Bottom of the lowest band, from local energies, in a hexagonal lattice with space group P6/mmm

A particle in the infinite continuum has H = −∇² + V, where

V = −0.5 C₁ + 0.5 C₂ − 0.5 C₃
C₁ = cos z
C₂ = cos x + cos y + cos(x − y)
C₃ = [cos x + cos y + cos(x − y)] cos z

The coordinates are the phases bᵢ·r of the cell's reciprocal basis, so ∇² = ∂x² + ∂x∂y + ∂y² + 0.5∂z², with energies in units of ħ²b₁²/2m. Reciprocal vectors G = (h, j, l) have integer entries, and |G|² = h² + hj + j² + 0.5l². Bound the least energy E₀, which is measured from V's mean.

Bounds are rounded outwards (lower ones down, upper ones up). Percentages come from the printed numbers.

Term by term V ≥ −(0.5×1 + 0.5×3 + 0.5×3) = −3.5, and subdividing the cell proves V ≥ v = −1.01. To improve on E₀ ≥ −1.01, write H = (∇ + ∇S)†·(∇ + ∇S) + ε, with S real and periodic. Here ε = V + ∇²S − |∇S|² is the local energy of exp(−S). The first term is nonnegative and annihilates exp(−S), so min ε ≤ E₀ ≤ max ε (Barta).

Build S from C₁, C₂ and C₃. Each symmetrized wave C below has −∇²C = tC, so its coefficient in ∇Cᵢ·∇Cⱼ is that in CᵢCⱼ times (tᵢ + tⱼ − t)/2.

wave | t | size at most
C₁ | 0.5 | 1
C₂ | 1 | 3
C₃ | 1.5 | 3
C₄ = cos 2z | 2 | 1
C₅ = cos(2x − y) + cos(x − 2y) + cos(x + y) | 3 | 3
C₆ = [cos x + cos y + cos(x − y)] cos 2z | 3 | 3
C₇ = [cos(2x − y) + cos(x − 2y) + cos(x + y)] cos z | 3.5 | 3
C₈ = cos 2x + cos 2y + cos(2x − 2y) | 4 | 3
C₉ = [cos 2x + cos 2y + cos(2x − 2y)] cos z | 4.5 | 3
C₁₀ = [cos(2x − y) + cos(x − 2y) + cos(x + y)] cos 2z | 5 | 3
C₁₁ = [cos 2x + cos 2y + cos(2x − 2y)] cos 2z | 6 | 3

C₁² = 1/2 + (1/2) C₄, so |∇C₁|² = 1/4 − (1/4) C₄
C₁C₂ = C₃, so ∇C₁·∇C₂ = 0
C₁C₃ = (1/2) C₂ + (1/2) C₆, so ∇C₁·∇C₃ = (1/4) C₂ − (1/4) C₆
C₂² = 3/2 + C₂ + C₅ + (1/2) C₈, so |∇C₂|² = 3/2 + (1/2) C₂ − (1/2) C₅ − (1/2) C₈
C₂C₃ = (3/2) C₁ + C₃ + C₇ + (1/2) C₉, so ∇C₂·∇C₃ = (3/2) C₁ + (1/2) C₃ − (1/2) C₇ − (1/2) C₉
C₃² = 3/4 + (1/2) C₂ + (3/4) C₄ + (1/2) C₅ + (1/2) C₆ + (1/4) C₈ + (1/2) C₁₀ + (1/4) C₁₁, so |∇C₃|² = 9/8 + (1/2) C₂ + (3/8) C₄ − (1/8) C₈ − (1/2) C₁₀ − (3/8) C₁₁

For S = s₁C₁ + s₂C₂ + s₃C₃, ε has mean −0.25 s₁² − 1.5 s₂² − 1.125 s₃², and its terms include C₁ times −0.5 − 0.5 s₁ − 3 s₂s₃, C₂ times 0.5 − s₂ − 0.5 s₁s₃ − 0.5 s₂² − 0.5 s₃² and C₃ times −0.5 − 1.5 s₃ − s₂s₃.

The coefficients −1, 0.5 and −1/3 would make ∇²S cancel V. Tuned for a term-by-term estimate, S = −0.44 C₁ + 0.34 C₂ − 0.27 C₃ gives
ε = −0.3038125 − 0.0046 C₁ + 0.00635 C₂ − 0.0032 C₃ + 0.0210625 C₄ + 0.0578 C₅ + 0.0594 C₆ − 0.0918 C₇ + 0.0669125 C₈ − 0.0918 C₉ + 0.03645 C₁₀ + 0.0273375 C₁₁.
The waves add up to at most 1.3489 in size, so E₀ ≥ −1.653, which is no better than v.

Tuned for the true minimum, S = −0.37 C₁ + 0.28 C₂ − 0.19 C₃ gives
ε = −0.1924375 − 0.1554 C₁ + 0.1276 C₂ − 0.1618 C₃ + 0.0206875 C₄ + 0.0392 C₅ + 0.03515 C₆ − 0.0532 C₇ + 0.0437125 C₈ − 0.0532 C₉ + 0.01805 C₁₀ + 0.0135375 C₁₁.
At (π, π/2, π), ε ≈ −0.341, and subdivision proves −0.342 ≤ ε ≤ 1.63 everywhere.

Since min ε is concave in S, it can be maximized numerically, and then proved by subdivision. The listed waves join S in order of their terms' sizes in the last ε above. The shortfall is measured from the upper end of −0.28831 ≤ E₀ ≤ −0.28830, which Ritz's method and a Schur complement give in 895 fully symmetric functions (the ground state is positive, so it has that symmetry).

waves in S | rounded coefficients of C₁, C₂, C₃ | E₀ ≥ | relative shortfall | time
C₁, C₂ and C₃ | −0.36, 0.28, −0.19 | −0.3374 | 17% | 0.8 s
+ C₇, C₉ | −0.35, 0.28, −0.19 | −0.3367 | 17% (little gain) | 1.7 s
+ C₅, C₆, C₈ | −0.43, 0.30, −0.21 | −0.3086 | 7.0% | 0.5 s
+ C₄, C₁₀, C₁₁ | −0.46, 0.31, −0.23 | −0.2939 | 1.9% | 0.6 s
+ 11 more from the previous row's ε | −0.48, 0.32, −0.24 | −0.2897 | 0.49% | 1.2 s

Add one wave to C₁, C₂ and C₃ and optimize again, for six of the eight others. C₈ with a rounded coefficient of 0.0013 gives E₀ ≥ −0.3348 (removing 5.3% of the shortfall). C₅, C₆, C₇, C₉ and C₁₀ each remove little or nothing.

Second-order perturbation theory gives −0.5²×(1/2)/0.5 − 0.5²×(3/2)/1 − 0.5²×(3/4)/1.5 ≈ −0.7500, which is provably too low, by about 160% of |E₀|.